Casimir inequalities for the spin-(1, 2) Heisenberg comb on a J₁–J₂ backbone

Each cell n ∈ ℤ has spins aₙ and bₙ of lengths 1 and 2 (ħ = 1), and

H = Σₙ [2 aₙ·aₙ₊₁ + 3 (aₙ·bₙ + aₙ·aₙ₊₂)].

Bound the ground-state energy per cell, e, in exact rationals by adding angular momenta.

Bounds and percentage ranges are rounded outwards (lower ends down, upper ends up), but a fraction's decimal after ≈ is rounded to the nearest. The gap and percentages come from the printed bounds.

Averaged over n, let x = ⟨aₙ·aₙ₊₁⟩, y = ⟨aₙ·bₙ⟩ and z = ⟨aₙ·aₙ₊₂⟩, so that e = 2x + 3y + 3z. A block here is two groups of spins, with one coupling inside each and one between them. The pairs in a group of total length A add up to [A(A + 1) − Σs(s + 1)]/2, and groups of lengths A ≥ B have a scalar product in [−B(A + 1), AB]. A block's lowest level, averaged over its images under the lattice's symmetries, is a linear inequality on the means, and a linear program combines these.

Single bonds give x ≥ −2, y ≥ −3 and z ≥ −2, so e ≥ −4 − 9 − 6 = −19.

Blocks of three spins:
- With a₁ + a₃ of length 0, 1 or 2, a₂·(a₁ + a₃) + 2 a₁·a₃ is at least 0 − 4 = −4, −2 − 2 = −4 or −3 + 2 = −1, so x + z ≥ −2 (the last optimum had −4).
- a₁·(b₁ + a₃) ≥ −1×(3 + 1), so y + z ≥ −4 (was −5).
Then e = 2(x + z) + 2y + (y + z) ≥ −4 − 6 − 4 = −14. An optimal point is x = −1, y = −3, z = −1.

Blocks of four spins:
- With a₂ + a₃ of length 0, 1 or 2, 2 (a₁ + a₄)·(a₂ + a₃) + 3 a₂·a₃ is at least 0 − 6 = −6, −6 − 3 = −9 or −12 + 3 = −9, so 7x + 4z ≥ −9 (was −11).
Then e = (2/7)(7x + 4z) + (8/7)y + (13/7)(y + z) ≥ −18/7 − 24/7 − 52/7 = −94/7 ≈ −13.4286. An optimal point is x = −5/7, y = −3, z = −1. Such blocks of five or six gain nothing in x, y and z alone.

Bring in the uncoupled p = ⟨aₙ·bₙ₊₁ + bₙ·aₙ₊₁⟩/2, which must cancel in the end:
- With a₁ + b₂ + a₃ of length 0, 1, 2, 3 or 4, 3 a₂·(a₁ + b₂ + a₃) + a₁·b₂ + a₁·a₃ + b₂·a₃ is at least −5, −10, −11, −11 or −10, so 6x + 3y + z + 2p ≥ −11.
- With a₁ + a₃ of length 0, 1 or 2, −b₂·(a₁ + a₃) + 2 a₁·a₃ is at least 0 − 4 = −4, −2 − 2 = −4 or −4 + 2 = −2, so z − p ≥ −2.
Then e = (1/3)(6x + 3y + z + 2p) + 2(y + z) + (2/3)(z − p) ≥ −11/3 − 8 − 4/3 = −13. An optimal point is x = −1/2, y = −3, z = −1, p = 1.

Bring in the uncoupled q = ⟨aₙ·bₙ₊₂ + bₙ·aₙ₊₂⟩/2, r = ⟨aₙ·aₙ₊₃⟩ and t = ⟨aₙ·aₙ₊₄⟩, which must cancel in the end:
- With a₁ + a₂ + a₃ + b₃ of length 0, 1, 2, 3, 4 or 5, −3 a₅·(a₁ + a₂ + a₃ + b₃) + a₁·a₂ + a₁·a₃ + a₁·b₃ + a₂·a₃ + a₂·b₃ + a₃·b₃ is at least −6, −8, −9, −9, −8 or −6, so 2x + y − 2z + p − 2q − 3r − 3t ≥ −9.
- With a₁ + a₂ + b₃ + a₄ + a₅ of length 0, 1, 2, 3, 4, 5 or 6, 5 a₃·(a₁ + a₂ + b₃ + a₄ + a₅) + a₁·a₂ + a₁·b₃ + a₁·a₄ + a₁·a₅ + a₂·b₃ + a₂·a₄ + a₂·a₅ + b₃·a₄ + b₃·a₅ + a₄·a₅ is at least −7, −16, −19, −21, −22, −22 or −21, so 12x + 5y + 11z + 2p + 2q + 2r + t ≥ −22.
- With a₁ + a₂ + a₄ + a₅ of length 0, 1, 2, 3 or 4, −3 b₃·(a₁ + a₂ + a₄ + a₅) + 2 (a₁·a₂ + a₁·a₄ + a₁·a₅ + a₂·a₄ + a₂·a₅ + a₄·a₅) is at least −8, −12, −14, −14 or −12, so 2x + z − 3p − 3q + 2r + t ≥ −7.
- With a₁ + a₂ of length 0, 1 or 2, −2 a₅·(a₁ + a₂) + a₁·a₂ is at least 0 − 2 = −2, −2 − 1 = −3 or −4 + 1 = −3, so x − 2r − 2t ≥ −3.
- With a₁ + b₃ + a₅ of length 0, 1, 2, 3 or 4, 4 a₃·(a₁ + b₃ + a₅) + a₁·b₃ + a₁·a₅ + b₃·a₅ is at least −5, −12, −14, −15 or −15, so 4y + 8z + 2q + t ≥ −15.
- With a₁ + a₅ of length 0, 1 or 2, −b₃·(a₁ + a₅) + a₁·a₅ is at least 0 − 2 = −2, −2 − 1 = −3 or −4 + 1 = −3, so −2q + t ≥ −3.
Then e = (10/69)(2x + y − 2z + p − 2q − 3r − 3t) + (41/345)(12x + 5y + 11z + 2p + 2q + 2r + t) + (44/345)(2x + z − 3p − 3q + 2r + t) + (2/69)(x − 2r − 2t) + (4/3)y + (16/69)(4y + 8z + 2q + t) + (1/69)(−2q + t) ≥ −30/23 − 902/345 − 308/345 − 2/23 − 4 − 80/23 − 1/23 = −857/69 ≈ −12.4203. An optimal point is x = −19/69, y = −3, z = −22/23, p = 38/69, q = 44/23, r = 37/69, t = 19/23.

All two-group blocks of up to six among nine consecutive spins (ordered a₁, b₁, a₂, …), with 13 unknowns, stay at −857/69. The uncoupled p, q, r and t were picked with hindsight, by trying subsets of the means in this program's certificate.

From above, take products of blocks in which two groups at full length are coupled to their least total spin. The projection theorem gives the moments, and a bond between blocks has their product. Periods of 1, 2, 3 and 4 cells were searched.
- Single spins, repeated every four cells: point a₁, b₂, b₃, a₄ up and b₁, a₂, a₃, b₄ down. Then x = (−2×1 + 2×1)/4 = 0, y = −2 and z = −1, so e ≤ −9.
- Pairs, repeated every four cells: couple b₁ with a₁ to total spin 1, pointing up, so that ⟨a₁·b₁⟩ = −3, ⟨bᶻ₁⟩ = 3/2 and ⟨aᶻ₁⟩ = −1/2; likewise b₂ with a₂, pointing down; likewise b₃ with a₃, pointing down; likewise b₄ with a₄, pointing up. Then x = (−2×1/4 + 2×1/4)/4 = 0, y = −3 and z = −1/4, so e ≤ −39/4 = −9.75.
- Up to five spins, repeated every four cells: couple a₁ + b₃ (spin 3) with b₁ + a₃ (spin 3) to a singlet, so that, for example, ⟨a₁·a₃⟩ = −4/3, ⟨b₁·b₃⟩ = −16/3 and ⟨a₁·b₁⟩ = −8/3; likewise a₂ + b₄ with b₂ + a₄. Then x = 0, y = −8/3 and z = (−2×4/3 + 2×0)/4 = −2/3, so e ≤ −10.

Numerically, weighted clusters of 7 spins certify e ≥ −12.123 (0.5 s for the best cluster tried), and a matrix-product state of bond dimension 32 certifies e ≤ −11.223 (3 s). The gap between the rational bounds −857/69 and −10 is 2.42, about 22% of |e| ≈ 11.223. By the numerical bounds, the rational lower bound's own error is 12 to 50% of that gap.

The matrix-product state has x = −0.111, y = −2.737, z = −0.930, p = 0.151, q = 1.681, r = 0.110 and t = 0.604 (uncertified). Its excess over −857/69, which includes its own error, is the sum of each inequality's slack times its multiplier:

inequality | slack | multiplier | product
2x + y − 2z + p − 2q − 3r − 3t ≥ −9 | 2.548 | 10/69 | 0.369
12x + 5y + 11z + 2p + 2q + 2r + t ≥ −22 | 1.241 | 41/345 | 0.147
2x + z − 3p − 3q + 2r + t ≥ −7 | 1.176 | 44/345 | 0.150
x − 2r − 2t ≥ −3 | 1.461 | 2/69 | 0.042
y ≥ −3 | 0.263 | 4/3 | 0.351
4y + 8z + 2q + t ≥ −15 | 0.578 | 16/69 | 0.134
−2q + t ≥ −3 | 0.242 | 1/69 | 0.004

These products, from the rounded means, add up to 1.197.

With coupling J on the y and z bonds, e = 2x + Jy + Jz. Keep to coupled pairs. Other blocks then matter too:
- a₂·(a₁ + a₃) ≥ −1×(2 + 1), so x ≥ −3/2.
- With a₁ + a₃ of length 0, 1 or 2, 2 a₂·(a₁ + a₃) + a₁·a₃ is at least 0 − 2 = −2, −4 − 1 = −5 or −6 + 1 = −5, so 4x + z ≥ −5.
- a₂·(a₁ + b₂ + a₃) ≥ −1×(4 + 1), so 2x + y ≥ −5.
- With a₂ + a₃ of length 0, 1 or 2, (a₁ + a₄)·(a₂ + a₃) + 3 a₂·a₃ is at least 0 − 6 = −6, −3 − 3 = −6 or −6 + 3 = −3, so 5x + 2z ≥ −6.

J | optimal x, y, z | e ≥
0 to 1/3 | −3/2, −2, 1 | −3 − J
1/3 to 4/9 | −4/3, −7/3, 1/3 | −8/3 − 2J
4/9 to 8/7 | −1, −3, −1/2 | −2 − (7/2)J
8/7 to 8 | −5/7, −3, −1 | −10/7 − 4J